Onsager's bound for 35 ions in an anisotropic harmonic trap

35 classical point ions move in three dimensions: 20 of kind A (charge q = 1) and 15 of kind B (charge q = 13). A pair at distance r has the energy qq′/r, and the trap gives each particle q(x² + y² + 2z²)/2. Enclose the lowest energy E₀.

Bounds are rounded outwards (lower ones down, upper ones up), and the balanced spring constants down. Gaps come from the printed bounds.

Onsager's idea is to smear each charge over a ball of radius a. By Newton's theorem that can only lower the repulsions, and it adds the self-energy 3q²/(5a). The result is a charged fluid, whose energy is convex in its density, so it can't lie below the fluid's equilibrium.

The fluid. A uniform ellipsoid with charge Q = 215 cancels the trap if its semi-axes have the product 3Q/4 = 645/4 and its depolarizing factors are 1/4, 1/4 and 1/2. The semi-axes X, Y, Z = 6.63968, 6.63968, 3.65768 balance spring constants of 0.99999, 0.99999, 1.99999, just below the true ones, which keeps the bound valid. Its energy is 0.9Q² R_F(X², Y², Z²) = 41602.5 × 0.1781827 ≈ 7412.8, with Carlson's elliptic integral.

Smearing also raises a particle's trap energy by (2/5)qa². The two costs are least at a³ = (3/4)q, when the ball has the fluid's density, and then total 0.9q²/a. The table uses the unrounded a.
kind | a | cost each | cost in all
A | 0.9086 | 0.99058 | 19.8
B | 2.1363 | 71.19689 | 1068.0
Subtracting 1087.8 gives E₀ ≥ 6325.0.

The best of 300 numerical descents gives 6325.0 ≤ E₀ ≤ 6341.8. Smearing adds 181.3 to each of its second moments Σqx², which the table compares with the fluid's.
axis | fluid's edge | farthest particle | fluid's moment | crystal's | smeared crystal's
x | 6.64 | 5.11 | 1896 | 1735 | 1916
y | 6.64 | 4.93 | 1896 | 1736 | 1917
z | 3.66 | 2.58 | 575.3 | 378.3 | 559.6

Overlapping balls account for 15.9% of the gap (uncertified, from unrounded values): 4 AA pairs within 1.82, the closest at 1.56 (under 0.1%); 56 AB pairs within 3.04, the closest at 2.65 (0.4%) and 39 BB pairs within 4.27, the closest at 3.37 (15.5%). The rest is the smeared crystal's energy above the fluid's. Relative to the correlation energy, 1071, by which the crystal undercuts the 7412.8 of the fluid, the gap is 1.6%. Other shapes, each at its best size, do no better:
smearing | lower bound | gap
hollow spheres | 6270.7 | 6.6%
Gaussian clouds | 6288.1 | 5.0%
balls of one radius, 2.073 | 6303.7 | 3.6%

By the virial theorem the trap holds a third of E₀, so in any ground state its energy is between 2108.3 and 2114.0.